Quantum Max Cut on a polyhedron of 16 triangles and 2 quadrilaterals

On 12 qubits, hᵢⱼ = (1 − SWAPᵢⱼ)/2 projects on a singlet. Bound the top eigenvalue λ of Σ hᵢⱼ over the 28 edges 1–2, 1–4, 1–5, 1–12, 2–3, 2–9, 2–12, 3–4, 3–7, 3–9, 4–5, 4–7, 5–6, 5–7, 5–11, 5–12, 6–7, 6–8, 6–11, 7–8, 7–9, 8–9, 8–10, 9–10, 9–12, 10–11, 10–12, 11–12.

Bounds are rounded outwards (lower ones down, upper ones up). Percentages come from the printed bounds, and the share of λ that the matching achieves is rounded down.

Any state's score bounds λ from below. A maximum cut, {1,3,7,8,11,12} | {2,4,5,6,9,10}, misses 1–12, 2–9, 3–7, 4–5, 5–6, 7–8, 9–10, 11–12, and scores 20/2 as a product state. Singlets on the matching 1–12, 2–9, 3–4, 5–11, 6–7, 8–10 leave 1/4 on the other edges, and score 6 + 22/4 = 11.5.

From above, a star of d edges has Σh ≤ (d+1)/2, so the positive parts of 2⟨h⟩ − 1 form a fractional matching. Its dual, yᵢ + yⱼ ≥ 1 with y = 1/2 on every vertex, gives λ ≤ (28 + 6)/2 = 17.

Squares of Hermitian operators are nonnegative, and expand by h² = h and {hᵢⱼ, hᵢₖ} = (hᵢⱼ + hᵢₖ − hⱼₖ)/2. Images are under the 16 symmetries generated by (2 4)(5 12)(6 10)(7 9), (1 2)(3 4)(5 9)(6 8)(10 11) and (1 6)(2 8)(3 10)(4 11)(7 12).
  (9 − 4(h₁,₂ + h₁,₄ + h₁,₅ + h₁,₁₂))² = 81 − 32(h₁,₂ + h₁,₄ + h₁,₅ + h₁,₁₂) − 8(h₂,₄ + h₂,₅ + h₂,₁₂ + h₄,₅ + h₄,₁₂ + h₅,₁₂), weight 1, 8 images
  (7 − 2(h₁,₅ + h₄,₅ + h₅,₆ + h₅,₁₁) − 3(h₅,₇ + h₅,₁₂))² ≤ 49 − 12(h₁,₅ + h₄,₅ + h₅,₆ + h₅,₁₁) − 16.5(h₅,₇ + h₅,₁₂) − 2(h₁,₄ + h₆,₁₁) − 3(h₁,₁₂ + h₄,₇ + h₆,₇ + h₁₁,₁₂) (non-edges dropped), weight 2, 4 images
  (3 − 2(h₁,₂ + h₁,₁₂ + h₂,₁₂))² = 9 − 6(h₁,₂ + h₁,₁₂ + h₂,₁₂), weight 2, 8 images
The weighted sum is ≥ 0, with constant 8×81 + 4×2×49 + 8×2×9 = 1184. Dropping non-edges, each coefficient of −h should reach 82:
  8 edges like 1–2: 2×32 + 2×2 + 2×6 = 80, short by 2 each
  16 edges like 1–5: 32 + 8 + 2×12 + 2×3 + 2×6 = 82
  5–7, 5–12, 7–9, 9–12: 2×8 + 2×2×16.5 = 82
Since h ≤ 1, λ ≤ (1184 + 16)/82 < 14.6342.

Diagonalization certifies 13.2662 ≤ λ ≤ 13.2663. Measured from the lower end, the stars are 28% off and these squares 10%. At level k of a hierarchy, a semidefinite program finds the best sum of squares of degree-k polynomials in Paulis or swaps:
  Pauli level 1 (9 moments): λ ≤ 16.0001, 21% off
  swap level 1 (131 moments): λ ≤ 13.5223, 1.9% off
  Pauli level 2 (131 moments, 0.2 s): λ ≤ 13.3809, 0.86% off

Uncertified ⟨h⟩ at swap level 1 (in brackets, the top eigenstate), for one edge of each symmetry class: 0.67 (0.72) on 1–2, 0.36 (0.30) on 1–5, 0.59 (0.69) on 5–7.

Total spin 6 scores 0. For each lower total spin S, the top eigenvalue, and its bound from swap level 1 with ⟨hS²⟩ = S(S+1)⟨h⟩ imposed:
  S = 5, irrep [11,1], dimension 12 − 1 = 11: 4; bound 4.037
  S = 4, irrep [10,2], dimension 66 − 12 = 54: 7.331; bound 7.474
  S = 3, irrep [9,3], dimension 220 − 66 = 154: 9.346; bound 9.918
  S = 2, irrep [8,4], dimension 495 − 220 = 275: 11.325; bound 11.721
  S = 1, irrep [7,5], dimension 792 − 495 = 297: 12.321; bound 12.922
  S = 0, irrep [6,6], dimension 924 − 792 = 132: 13.266; bound 13.523
Only S = 0 has a bound reaching λ.

By the printed squares alone, the matching achieves 11.5/14.6342 ≥ 78.5% of λ.